Density-matrix bounds for the nitromethyl radical (CH₂NO₂) as it twists about C–N, (7e, 6o)

The model geometry is planar C2v, with these bond lengths in Å: C–N 1.42; each N–O 1.22; each C–H 1.08. Angles: O1–N–C 117°, H1–C–N 117°. From there the two halves turn rigidly about C–N, until the dihedral H1–C–N–O1 is θ = 180°, 160°, 140°, 125°, 110°, 100° and 90°. At each point H is the Coulomb Hamiltonian of 7 electrons in the 6 natural orbitals of a ²B CASSCF/cc-pVDZ solution, with 12 inner orbitals (7 a, 5 b) kept full. This finite model is defined by its integrals in double precision, and its lower bounds say nothing about the continuum.

Orbitals at 180° (C2 labels; main atomic weights):
1 (b): π(N–O); N 2p 58%, O 2p 39%
2 (a): σ(C–N); N 2p 40%, C 2p 33%
3 (a): nonbonding π; O 2p 99%
4 (b): C 2pπ
5 (b): π*(C–N, N–O); O 2p 48%, N 2p 42%
6 (a): σ*(C–N); C 2p 37%, N 2p 23%, C 2s 19%

E(θ) is H's lowest doublet eigenvalue, in millihartree (mEh) from −243.038 hartree. The correlation energy will mean its depth below Φ, the high-spin determinant of these orbitals with most weight in that state. How do the lower bounds hold up along this path, and what do they prove about its shape?

Energy bounds are rounded outwards (lower ones down, upper ones up). The gaps and percentages that follow come from the printed numbers.

⟨H⟩ is linear in the one- and two-electron density matrices (the moments), so its minimum under conditions that every state obeys is a lower bound, here certified in interval arithmetic. The minimizing moments are called the optimum. With annihilators a, occupations n = a†a and their total N, ⟨B†B⟩ ≥ 0 for any linear combination B of monomials aa (D), a†a† (Q) or a†a (G). For aaa (T1) or a†aa (T2), the three-electron terms cancel in ⟨B†B + BB†⟩ ≥ 0. With S_z = S = 1/2, the sum rules are ⟨X(N↑ − 4)⟩ = ⟨X(N↓ − 3)⟩ = ⟨XS₊⟩ = 0 for X = 1 or a†a.

Full CI gives the trial state Ψ (²B), which is numerically exact, so the gaps below are the lower bounds' own slack.
θ | natural occupations | weight of Φ | correlation energy | E ≤
180° | 1.98 1.98 1.89 1.01 0.11 0.02 | 0.92 | 79.2 | −78.696
160° | 1.98 1.98 1.89 1.01 0.11 0.02 | 0.92 | 78.9 | −77.146
140° | 1.98 1.98 1.89 1.01 0.12 0.02 | 0.92 | 78.5 | −73.149
125° | 1.98 1.98 1.89 1.01 0.12 0.02 | 0.92 | 78.2 | −69.630
110° | 1.98 1.98 1.88 1.00 0.13 0.02 | 0.92 | 78.2 | −66.739
100° | 1.98 1.98 1.88 1.00 0.13 0.02 | 0.92 | 78.3 | −65.560
90° | 1.98 1.98 1.88 1.00 0.13 0.02 | 0.92 | 78.3 | −65.151

Lower bounds, with each gap as a share of the correlation energy:
θ | DQ | DQG | DQG+T1 | DQG+T1+T2
180° | −183.6 (132%) | −81.89 (4.0%) | −79.474 (0.98%) | −78.748 (0.066%)
160° | −179.7 (130%) | −80.40 (4.1%) | −77.956 (1.0%) | −77.200 (0.068%)
140° | −168.8 (122%) | −76.40 (4.1%) | −74.019 (1.1%) | −73.201 (0.066%)
125° | −158.1 (113%) | −72.79 (4.0%) | −70.548 (1.2%) | −69.678 (0.061%)
110° | −147.8 (104%) | −69.76 (3.9%) | −67.664 (1.2%) | −66.783 (0.056%)
100° | −142.3 (98%) | −68.51 (3.8%) | −66.453 (1.1%) | −65.602 (0.054%)
90° | −139.9 (95%) | −68.07 (3.7%) | −66.016 (1.1%) | −65.190 (0.050%)
mean seconds | 0.1 | 0.2 | 0.4 | 2.6

Next is the DQG optimum, uncertified. An eigenvalue is the least value of a condition's mean square over B with coefficients of norm 1 (– if above −10⁻⁵).
θ | DQG gap | largest difference from Ψ's occupations | T1 eigenvalue | T2 eigenvalue | gap closed by T1
180° | 3.194 | 0.0059 | −0.0034 | −0.0050 | 76%
160° | 3.254 | 0.0056 | −0.0034 | −0.0051 | 75%
140° | 3.251 | 0.0045 | −0.0034 | −0.0048 | 73%
125° | 3.16 | 0.0035 | −0.0033 | −0.0046 | 71%
110° | 3.021 | 0.0030 | −0.0032 | −0.0047 | 69%
100° | 2.95 | 0.0029 | −0.0031 | −0.0050 | 70%
90° | 2.919 | 0.0028 | −0.0031 | −0.0054 | 70%

At 180°, Ψ has the leading weights |222100⟩ 0.925, |220120⟩ 0.039, |220210⟩ 0.014 (digits are occupations of that point's natural orbitals, in order). The DQG optimum violates T1, for example on orbitals 1 [π(N–O)], 3 [nonbonding π] and 5 [π*(C–N, N–O)]. Take B₁ = a₃↓a₃↑a₁↓ and B₂ = a₅↓a₅↑a₁↓ (braces are anticommutators).
rounded mean of | Ψ | DQG
{B₁†, B₁} = n₁↓n₃↑n₃↓ + (1−n₁↓)(1−n₃↑)(1−n₃↓) = 1 − n₁↓ − n₃↑ − n₃↓ + n₁↓n₃↑ + n₁↓n₃↓ + n₃↑n₃↓ | 0.9362 | 0.9329
{B₂†, B₂} = n₁↓n₅↑n₅↓ + (1−n₁↓)(1−n₅↑)(1−n₅↓) | 0.0403 | 0.0370
{B₁†, B₂} = [n₁↓ + (1−n₁↓)]a†₃↑a†₃↓a₅↓a₅↑ = a†₃↑a†₃↓a₅↓a₅↑ | −0.1925 | −0.1921
In the last column the cross term's size exceeds the Cauchy–Schwarz limit √(0.9329×0.0370) = 0.1858. For B = B₁ + 5B₂, ⟨B†B + BB†⟩ = 0.9329 + 25×0.0370 − 10×0.1921 = −0.0631, against 0.0187 in Ψ. Alone, this 2×2 block gives E ≥ −81.65, closing 7.5% of the gap.

That optimum also violates T2, for example on orbitals 3 [nonbonding π], 4 [C 2pπ] and 5 [π*(C–N, N–O)]. Take B₁ = a†₃↑a₅↓a₄↓ and B₂ = a†₅↑a₄↓a₃↓.
rounded mean of | Ψ | DQG
{B₁†, B₁} = (1−n₃↑)n₄↓n₅↓ + n₃↑(1−n₄↓)(1−n₅↓) = n₃↑ − n₃↑n₄↓ − n₃↑n₅↓ + n₄↓n₅↓ | 0.9354 | 0.9334
{B₂†, B₂} = n₃↓n₄↓(1−n₅↑) + (1−n₃↓)(1−n₄↓)n₅↑ | 0.0409 | 0.0378
{B₁†, B₂} = [n₄↓ + (1−n₄↓)]a†₅↑a†₅↓a₃↓a₃↑ = a†₅↑a†₅↓a₃↓a₃↑ | −0.1925 | −0.1921
In the last column the cross term's size exceeds the Cauchy–Schwarz limit √(0.9334×0.0378) = 0.1878. For B = B₁ + 5B₂, ⟨B†B + BB†⟩ = 0.9334 + 25×0.0378 − 10×0.1921 = −0.0426, against 0.0329 in Ψ. Alone, this 2×2 block gives E ≥ −81.85, closing 1.3% of the gap.

At 140°, Ψ has the leading weights |222100⟩ 0.925, |220120⟩ 0.046, |220210⟩ 0.0090. The DQG optimum violates T1, for example on orbitals 1 [π(N–O)], 3 [nonbonding] and 5 [π*(N–O)]. Take B₁ = a₃↓a₃↑a₁↓ and B₂ = a₅↓a₅↑a₁↓.
rounded mean of | Ψ | DQG
{B₁†, B₁} = n₁↓n₃↑n₃↓ + (1−n₁↓)(1−n₃↑)(1−n₃↓) = 1 − n₁↓ − n₃↑ − n₃↓ + n₁↓n₃↑ + n₁↓n₃↓ + n₃↑n₃↓ | 0.9355 | 0.9328
{B₂†, B₂} = n₁↓n₅↑n₅↓ + (1−n₁↓)(1−n₅↑)(1−n₅↓) | 0.0467 | 0.0439
{B₁†, B₂} = [n₁↓ + (1−n₁↓)]a†₃↑a†₃↓a₅↓a₅↑ = a†₃↑a†₃↓a₅↓a₅↑ | −0.2076 | −0.2073
In the last column the cross term's size exceeds the Cauchy–Schwarz limit √(0.9328×0.0439) = 0.2024. For B = B₁ + 4B₂, ⟨B†B + BB†⟩ = 0.9328 + 16×0.0439 − 8×0.2073 = −0.0232, against 0.0219 in Ψ. Alone, this 2×2 block, the better of two tried, gives E ≥ −76.22, closing 5.5% of the gap.

One point's lower bound and another's upper bound enclose E(90°) − E(180°), which the trial energies put at 13.545.
conditions | at least | at most | width over that
DQG | −68.07 − (−78.696) = 10.626 | −65.151 − (−81.89) = 16.739 | 45%
DQG+T1 | −66.016 − (−78.696) = 12.68 | −65.151 − (−79.474) = 14.323 | 12%
DQG+T1+T2 | −65.190 − (−78.696) = 13.506 | −65.151 − (−78.748) = 13.597 | 0.67%
DQG+T1 proves that 180° is the lowest of these points in this orbital space, whereas DQG cannot rule out 160°.